Casimir inequalities for the spin-(½, ½, 2, ½, ½) Heisenberg kagome strip

Each cell n ∈ ℤ has spins aₙ, bₙ, cₙ, dₙ and fₙ of lengths ½, ½, 2, ½ and ½ (ħ = 1), and

H = Σₙ [aₙ·cₙ + bₙ·cₙ + cₙ·dₙ + cₙ·fₙ + aₙ·dₙ + bₙ·fₙ + dₙ·aₙ₊₁ + fₙ·bₙ₊₁].

Bound the ground-state energy per cell, e, in exact rationals by adding angular momenta.

Bounds and percentage ranges are rounded outwards (lower ends down, upper ends up). The gap and percentages come from the printed bounds.

Averaged over n, let x = ⟨aₙ·cₙ + bₙ·cₙ + cₙ·dₙ + cₙ·fₙ⟩/4, y = ⟨aₙ·dₙ + bₙ·fₙ⟩/2 and z = ⟨dₙ·aₙ₊₁ + fₙ·bₙ₊₁⟩/2, so that e = 4x + 2y + 2z. A block here is two groups of spins, with one coupling inside each and one between them. The pairs in a group of total length A add up to [A(A + 1) − Σs(s + 1)]/2, and groups of lengths A ≥ B have a scalar product in [−B(A + 1), AB]. A block's lowest level, averaged over its images under the lattice's symmetries, is a linear inequality on the means, and a linear program combines these.

Single bonds give x ≥ −3/2, y ≥ −3/4 and z ≥ −3/4, so e ≥ −6 − 3/2 − 3/2 = −9.

Blocks of three spins:
- With a₁ + d₁ of length 0 or 1, c₁·(a₁ + d₁) + 3 a₁·d₁ is at least 0 − 9/4 = −9/4 or −3 + 3/4 = −9/4, so 2x + 3y ≥ −9/4 (the last optimum had −21/4).
- d₁·(c₁ + a₂) ≥ −½×(5/2 + 1), so x + z ≥ −7/4 (was −9/4).
Then e = (2/3)x + (2/3)(2x + 3y) + 2(x + z) ≥ −1 − 3/2 − 7/2 = −6. An optimal point is x = −3/2, y = 1/4, z = −1/4. Such blocks of four, five or six gain nothing in x, y and z alone.

All two-group blocks of up to six among seven consecutive spins (ordered a₁, b₁, c₁, d₁, f₁, a₂, …), with 12 unknowns, stay at −6.

From above, take products of blocks in which two groups at full length are coupled to their least total spin. The projection theorem gives the moments, and a bond between blocks has their product. Periods of 1 and 2 cells were searched.
- Single spins, repeated every two cells: point a₁, b₁, d₁, f₁, c₂ up and c₁, a₂, b₂, d₂, f₂ down. Then x = −1, y = 1/4 and z = −1/4, so e ≤ −4.
- Pairs, repeated every two cells: couple c₁ with a₁ to total spin 3/2, pointing up, so that ⟨a₁·c₁⟩ = −3/2, ⟨cᶻ₁⟩ = 9/5 and ⟨aᶻ₁⟩ = −3/10; likewise c₂ with d₂, pointing down; point a₂, b₂, f₂ up and b₁, d₁, f₁ down. Then x = (−6×9/10 − 2×3/2)/8 = −21/20, y = (2×3/20 + 2×1/4)/4 = 1/5 and z = (−3×1/4 − 9/100)/4 = −21/100, so e ≤ −211/50 = −4.22.
- Up to five spins, repeated every cell: couple a₁ + b₁ + d₁ + f₁ (spin 2) with c₁ to a singlet, so that, for example, ⟨a₁·c₁⟩ = −3/2. Then x = −3/2, y = 1/4 and z = 0, so e ≤ −11/2 = −5.5.

Numerically, locally translation-invariant density matrices on 9 spins certify e ≥ −5.737 (0.6 s for the best cluster tried), and a matrix-product state of bond dimension 32 certifies e ≤ −5.682 (2 s). The gap between the rational bounds −6 and −11/2 is 0.500, about 8.8% of |e| ≈ 5.682. By the numerical bounds, the rational lower bound's own error is 52 to 64% of that gap.

The matrix-product state has x = −1.4426, y = 0.2356 and z = −0.1916 (uncertified). Its excess over −6 is the sum of each inequality's slack times its multiplier:

inequality | slack | multiplier | product
x ≥ −3/2 | 0.0574 | 2/3 | 0.0383
2x + 3y ≥ −9/4 | 0.0716 | 2/3 | 0.0477
x + z ≥ −7/4 | 0.1158 | 2 | 0.2316

These products, from the rounded means, add up to 0.3176.

With coupling J on the z bonds, e = 4x + 2y + 2Jz. The inequalities above give:

J | optimal x, y, z | e ≥
0 to 4/3 | −3/2, 1/4, −1/4 | −11/2 − (1/2)J
4/3 to 4 | −1, −1/12, −3/4 | −25/6 − (3/2)J